Density-matrix bounds for AlF₂⁺ as F1–Al–F2 bends, (8e, 8o)

The model geometry is linear, with these bond lengths in Å: each Al–F 1.61. From there the angle F1–Al–F2 is set to θ = 90°, 105°, 120°, 135°, 150°, 165° and 180°. At each point H is the Coulomb Hamiltonian of 8 electrons in the 8 natural orbitals of a ¹A₁ CASSCF/cc-pVDZ solution, with 11 inner orbitals (5 a₁, 1 a₂, 1 b₁, 4 b₂) kept full. This finite model is defined by its integrals in double precision, and its lower bounds say nothing about the continuum.

Orbitals at 165° (C2v labels; main atomic weights; outer means beyond the valence shells):
1 (b₁): π(Al–F); F 2p 92%
2 (a₁): in-plane π(Al–F); F 2p 91%
3 (a₁): σ(Al–F); F 2p 79%, Al 3s 15%
4 (b₂): σ(Al–F); F 2p 85%, Al 3p 10%
5 (a₁): σ*(Al–F); Al 3s 54%, F 2p 11%, non-valence 30%
6 (b₂): partly outer
7 (a₁), 8 (b₁): partly outer F p

E(θ) is H's lowest singlet eigenvalue, in millihartree (mEh) from −440.587 hartree. The correlation energy will mean its depth below the restricted Hartree–Fock solution of H that is reached from Φ, the closed-shell determinant of these orbitals with most weight in that state. How do the lower bounds hold up along this path, and do MP2 or coupled cluster fall below them?

Energy bounds are rounded outwards (lower ones down, upper ones up), and MP2, CCSD and CCSD(T) energies towards E. The bounds' gaps, and the percentages that follow, come from the printed numbers.

⟨H⟩ is linear in the one- and two-electron density matrices (the moments), so its minimum under conditions that every state obeys is a lower bound, here certified in interval arithmetic. The minimizing moments are called the optimum. With annihilators a, occupations n = a†a and their total N, ⟨B†B⟩ ≥ 0 for any linear combination B of monomials aa (D), a†a† (Q) or a†a (G). For aaa (T1) or a†aa (T2), the three-electron terms cancel in ⟨B†B + BB†⟩ ≥ 0. The moments are spin-invariant, and obey the sum rules ⟨X(N − 8)⟩ = ⟨XS_z⟩ = 0 for X = 1 or a†a.

Full CI gives the trial state Ψ (¹A₁), which is numerically exact, so the gaps below are the lower bounds' own slack.
θ | natural occupations | weight of Φ | correlation energy | E ≤
90° | 1.99 1.99 1.97 1.97 0.03 0.02 0.01 0.01 | 0.96 | 79.6 | 6.197
105° | 1.99 1.99 1.98 1.97 0.03 0.02 0.01 0.01 | 0.97 | 77.4 | −25.728
120° | 1.99 1.99 1.98 1.98 0.03 0.02 0.01 0.01 | 0.97 | 75.4 | −45.605
135° | 1.99 1.99 1.98 1.98 0.02 0.02 0.01 0.01 | 0.97 | 73.8 | −58.766
150° | 1.99 1.99 1.98 1.98 0.02 0.02 0.01 0.01 | 0.97 | 72.4 | −67.220
165° | 1.99 1.99 1.98 1.98 0.02 0.02 0.01 0.01 | 0.97 | 71.3 | −71.713
180° | 1.99 1.99 1.98 1.98 0.02 0.01 0.01 0.01 | 0.97 | 70.8 | −72.988

Lower bounds, with each gap as a share of the correlation energy:
θ | DQ | DQG | DQG+T1 | DQG+T1+T2
90° | −339 (434%) | 2.66 (4.4%) | 5.136 (1.3%) | 6.089 (0.14%)
105° | −368 (442%) | −29.11 (4.4%) | −26.729 (1.3%) | −25.834 (0.14%)
120° | −382 (446%) | −48.87 (4.3%) | −46.563 (1.3%) | −45.708 (0.14%)
135° | −390 (449%) | −61.96 (4.3%) | −59.697 (1.3%) | −58.865 (0.13%)
150° | −392 (449%) | −70.41 (4.4%) | −68.140 (1.3%) | −67.315 (0.13%)
165° | −392 (449%) | −74.96 (4.6%) | −72.649 (1.3%) | −71.808 (0.13%)
180° | −391 (449%) | −76.36 (4.8%) | −73.972 (1.4%) | −73.084 (0.14%)
mean seconds | 0.1 | 0.2 | 0.4 | 2.5

Next is the DQG optimum, uncertified. An eigenvalue is the least value of a condition's mean square over B with coefficients of norm 1 (– if above −10⁻⁵).
θ | DQG gap | largest difference from Ψ's occupations | T1 eigenvalue | T2 eigenvalue | gap closed by T1
90° | 3.537 | 0.0027 | −0.0020 | −0.0033 | 70%
105° | 3.382 | 0.0022 | −0.0020 | −0.0032 | 70%
120° | 3.265 | 0.0019 | −0.0019 | −0.0031 | 71%
135° | 3.194 | 0.0017 | −0.0018 | −0.0029 | 71%
150° | 3.19 | 0.0016 | −0.0017 | −0.0027 | 71%
165° | 3.247 | 0.0016 | −0.0016 | −0.0024 | 71%
180° | 3.372 | 0.0016 | −0.0014 | −0.0023 | 71%

At 90°, where the DQG gap is largest in mEh, Ψ has the leading weights |22220000⟩ 0.964, |22111100⟩ 0.010, |22202000⟩ 0.0050 (digits are occupations of that point's natural orbitals, in order). The DQG optimum violates T2, for example on orbitals 2 [π(Al–F)], 3 [σ(Al–F)], 5 [σ*(Al–F)], 6 [partly outer] and 7 [partly outer F p]. Take B₁ = a†₂↑a₆↑a₃↑ and B₂ = a†₇↑a₆↑a₅↑ (braces are anticommutators).
rounded mean of | Ψ | DQG
{B₁†, B₁} = (1−n₂↑)n₃↑n₆↑ + n₂↑(1−n₃↑)(1−n₆↑) = n₂↑ − n₂↑n₃↑ − n₂↑n₆↑ + n₃↑n₆↑ | 0.0086 | 0.0074
{B₂†, B₂} = n₅↑n₆↑(1−n₇↑) + (1−n₅↑)(1−n₆↑)n₇↑ | 0.0041 | 0.0020
{B₁†, B₂} = [n₆↑ + (1−n₆↑)]a†₃↑a†₇↑a₅↑a₂↑ = a†₃↑a†₇↑a₅↑a₂↑ | 0.0052 | 0.0056
In the last column the cross term's size exceeds the Cauchy–Schwarz limit √(0.0074×0.0020) = 0.0038. For B = B₁ − B₂, ⟨B†B + BB†⟩ = 0.0074 + 0.0020 − 2×0.0056 = −0.0018, against 0.0023 in Ψ. Alone, this 2×2 block gives E ≥ 2.81, closing 4.2% of the gap.

That optimum also violates T1, for example on orbitals 4 [σ(Al–F)], 5 [σ*(Al–F)] and 6 [partly outer]. For B = a₆↑a₅↑a₄↑, {B†, B} = n₄↑n₅↑n₆↑ + (1−n₄↑)(1−n₅↑)(1−n₆↑) = 1 − n₄↑ − n₅↑ − n₆↑ + n₄↑n₅↑ + n₄↑n₆↑ + n₅↑n₆↑ has the mean 0.0001 in Ψ, but −0.0009 in that optimum. Alone, this inequality gives E ≥ 2.77, closing 3.1% of the gap.

At 165°, Ψ has the leading weights |22220000⟩ 0.973, |22111100⟩ 0.0069, |22202000⟩ 0.0032. The DQG optimum violates T2, for example on orbitals 1 [π(Al–F)], 3 [σ(Al–F)], 5 [σ*(Al–F)], 6 [partly outer] and 8 [partly outer F p]. Take B₁ = a†₁↑a₆↑a₃↑ and B₂ = a†₈↑a₆↑a₅↑.
rounded mean of | Ψ | DQG
{B₁†, B₁} = (1−n₁↑)n₃↑n₆↑ + n₁↑(1−n₃↑)(1−n₆↑) = n₁↑ − n₁↑n₃↑ − n₁↑n₆↑ + n₃↑n₆↑ | 0.0063 | 0.0055
{B₂†, B₂} = n₅↑n₆↑(1−n₈↑) + (1−n₅↑)(1−n₆↑)n₈↑ | 0.0034 | 0.0018
{B₁†, B₂} = [n₆↑ + (1−n₆↑)]a†₃↑a†₈↑a₅↑a₁↑ = a†₃↑a†₈↑a₅↑a₁↑ | −0.0041 | −0.0045
In the last column the cross term's size exceeds the Cauchy–Schwarz limit √(0.0055×0.0018) = 0.0031. For B = B₁ + B₂, ⟨B†B + BB†⟩ = 0.0055 + 0.0018 − 2×0.0045 = −0.0017, against 0.0015 in Ψ. Alone, this 2×2 block gives E ≥ −74.87, closing 2.8% of the gap.

That optimum also violates T1, for example on orbitals 2 [in-plane π(Al–F)], 3 [σ(Al–F)], 5 [σ*(Al–F)], 6 [partly outer] and 7 [partly outer F p]. Take B₁ = a₇↑a₆↑a₃↑ and B₂ = a₆↑a₅↑a₂↑.
rounded mean of | Ψ | DQG
{B₁†, B₁} = n₃↑n₆↑n₇↑ + (1−n₃↑)(1−n₆↑)(1−n₇↑) = 1 − n₃↑ − n₆↑ − n₇↑ + n₃↑n₆↑ + n₃↑n₇↑ + n₆↑n₇↑ | 0.0061 | 0.0057
{B₂†, B₂} = n₂↑n₅↑n₆↑ + (1−n₂↑)(1−n₅↑)(1−n₆↑) | 0.0033 | 0.0023
{B₁†, B₂} = −[n₆↑ + (1−n₆↑)]a†₃↑a†₇↑a₅↑a₂↑ = −a†₃↑a†₇↑a₅↑a₂↑ | 0.0041 | 0.0044
In the last column the cross term's size exceeds the Cauchy–Schwarz limit √(0.0057×0.0023) = 0.0036. For B = B₁ − 2B₂, ⟨B†B + BB†⟩ = 0.0057 + 4×0.0023 − 4×0.0044 = −0.0027, against 0.0029 in Ψ. Alone, this 2×2 block gives E ≥ −74.91, closing 1.5% of the gap.

At 180°, Ψ has the leading weights |22220000⟩ 0.973, |22111100⟩ 0.0067, |22202000⟩ 0.0033. The DQG optimum violates T2, for example on orbitals 2 [π(Al–F)], 3 [σ(Al–F)], 5 [σ*(Al–F)], 6 [partly outer] and 8 [partly outer F p]. Take B₁ = a†₂↑a₆↑a₃↑ and B₂ = a†₈↑a₆↑a₅↑.
rounded mean of | Ψ | DQG
{B₁†, B₁} = (1−n₂↑)n₃↑n₆↑ + n₂↑(1−n₃↑)(1−n₆↑) = n₂↑ − n₂↑n₃↑ − n₂↑n₆↑ + n₃↑n₆↑ | 0.0062 | 0.0055
{B₂†, B₂} = n₅↑n₆↑(1−n₈↑) + (1−n₅↑)(1−n₆↑)n₈↑ | 0.0034 | 0.0018
{B₁†, B₂} = [n₆↑ + (1−n₆↑)]a†₃↑a†₈↑a₅↑a₂↑ = a†₃↑a†₈↑a₅↑a₂↑ | −0.0041 | −0.0044
In the last column the cross term's size exceeds the Cauchy–Schwarz limit √(0.0055×0.0018) = 0.0031. For B = B₁ + B₂, ⟨B†B + BB†⟩ = 0.0055 + 0.0018 − 2×0.0044 = −0.0015, against 0.0014 in Ψ. Alone, this 2×2 block, the better of two tried, gives E ≥ −76.27, closing 2.7% of the gap.

MP2, CCSD (iterated from the CISD amplitudes) and CCSD(T) are floating-point values for the same H, on the restricted Hartree–Fock solution that Φ relaxes to.
θ | HOMO–LUMO gap (hartree) | MP2 | CCSD | CCSD(T)
90° | 1.07 | 18.2 | 6.61 | 6.328
105° | 1.12 | −14.6 | −25.35 | −25.610
120° | 1.17 | −35.2 | −45.26 | −45.498
135° | 1.19 | −48.8 | −58.44 | −58.669
150° | 1.21 | −57.7 | −66.92 | −67.130
165° | 1.23 | −62.4 | −71.43 | −71.630
180° | 1.23 | −63.8 | −72.71 | −72.908
All the values shown lie above the upper bounds, and so above E.

One point's lower bound and another's upper bound enclose E(90°) − E(180°), which the trial energies put at 79.185.
conditions | at least | at most | width over that
DQG | 2.66 − (−72.988) = 75.648 | 6.197 − (−76.36) = 82.557 | 8.7%
DQG+T1 | 5.136 − (−72.988) = 78.124 | 6.197 − (−73.972) = 80.169 | 2.6%
DQG+T1+T2 | 6.089 − (−72.988) = 79.077 | 6.197 − (−73.084) = 79.281 | 0.26%
DQG+T1 proves that 180° is the lowest of these points in this orbital space, whereas DQG cannot rule out 165°.